Barta's bound for the Heisenberg model on a 15-site fragment of the simple cubic lattice

For 15 spins 1/2, H = Σ Sᵢ·Sⱼ over 20 bonds: 1–2, 1–5, 2–7, 3–4, 3–9, 4–11, 5–6, 5–7, 5–12, 6–8, 7–8, 7–13, 8–9, 8–10, 9–11, 9–14, 10–11, 11–15, 12–13, 14–15. Bound the lowest energy E with total Sᶻ = 1/2, and the step from E to the lowest energy with Sᶻ = 3/2.

Bounds are rounded outwards (lower ones down, upper ones up) unless marked “about”. Errors and the step's range come from the printed bounds.

Rotating the sublattice {2,3,5,8,11,13,14} by π about z (Marshall) makes every exchange element −1/2, so E ≥ min Hψ/ψ for any ψ > 0 on the 6435 configurations with 7 spins down. By Lieb–Mattis the ground state has spin (8 − 7)/2 = 1/2, so E is its energy. If a counts antiparallel bonds, ψ = 1 has Hψ/ψ = 5 − a. As a is at most 20 and averages 20×2×7×8/(15×14) = 32/3, −15 ≤ E ≤ −5.666.

Take ψ = tᵃ with t = 1.3. Exchanging an antiparallel bond's spins adds −½t^(the change in a) to the diagonal energy. The worst configuration at each a:
a | configurations | down spins of the worst | Hψ/ψ
20 | 1 | {2,3,5,8,11,13,14} | −5 − ½(4t⁻² + 12t⁻⁴ + 4t⁻⁶) ≥ −8.699
18 | 14 | {1,3,7,8,11,12,14} | −4 − ½(1 + 10t⁻² + 6t⁻⁴ + t⁻⁶) ≥ −8.613
16 | 125 | {1,4,7,8,9,12,15} | −3 − ½(2t² + 14t⁻²) ≥ −8.833
14 | 608 | {1,4,7,8,9,12,14} | −2 − ½(4t² + 2 + 8t⁻²) ≥ −8.747
12 | 1993 | {1,3,7,8,9,12,14} | −1 − ½(t⁶ + 4t² + 7t⁻²) ≥ −8.865
10 | 2392 | {2,3,7,8,9,12,14} | −½(t⁶ + 6t² + 2 + t⁻²) ≥ −8.780
8 | 1132 | {2,3,7,8,9,13,14} | 1 − ½(2t⁶ + 6t²) ≥ −8.897
6 | 144 | {1…6,12} | 2 − ½(4t⁴ + 2t²) ≥ −5.403
4 | 24 | {1,2,5,6,7,8,10} | 3 − ½(t⁶ + 3t⁴) ≥ −3.698
2 | 2 | {1,2,5,6,7,12,13} | 4 − ½(t⁴ + t²) ≥ 1.726
So E ≥ −8.897. Raising t worsens the row a = 8, and lowering it a = 16. Numerically, those values of a hold 0.18% and 29% of the true state's weight.

For comparison, H is the sum of the stars of 2 and 4 bonds around {2,3,5,8,11,13,14}, with the minima −(2 + 2)/4 and −(4 + 2)/4, so E ≥ −4×1 − 3×1.5 = −8.5.

The eigenvector certifies −7.87859 ≤ E ≤ −7.87858. Barta's and Rayleigh's bounds, each optimized, with parameters counted after symmetry and errors relative to that upper end:
  tᵃ (1 parameter): −8.840 (12%) and −7.354 (6.7%)
  a factor per bond and site (12 parameters, 0.2 s): −8.377 (6.3%) and −7.592 (3.6%)
  + pairs at distance 2 (23 parameters, 0.4 s): −8.166 (3.6%) and −7.759 (1.5%)
  + all pairs (32 parameters, 0.4 s): −8.120 (3.1%) and −7.858 (0.26%)
Rayleigh's best t is about 1.430, and at its unrounded value Barta's bound is about −13.7.

With 6 spins down, such functions give [−7.438, −7.088]. So by them alone the step lies between −7.438 + 7.858 = 0.42 and −7.088 + 8.12 = 1.032. That sector's eigenvector certifies [−7.12717, −7.12716], and the two eigenvectors narrow the difference to [0.75141, 0.75143].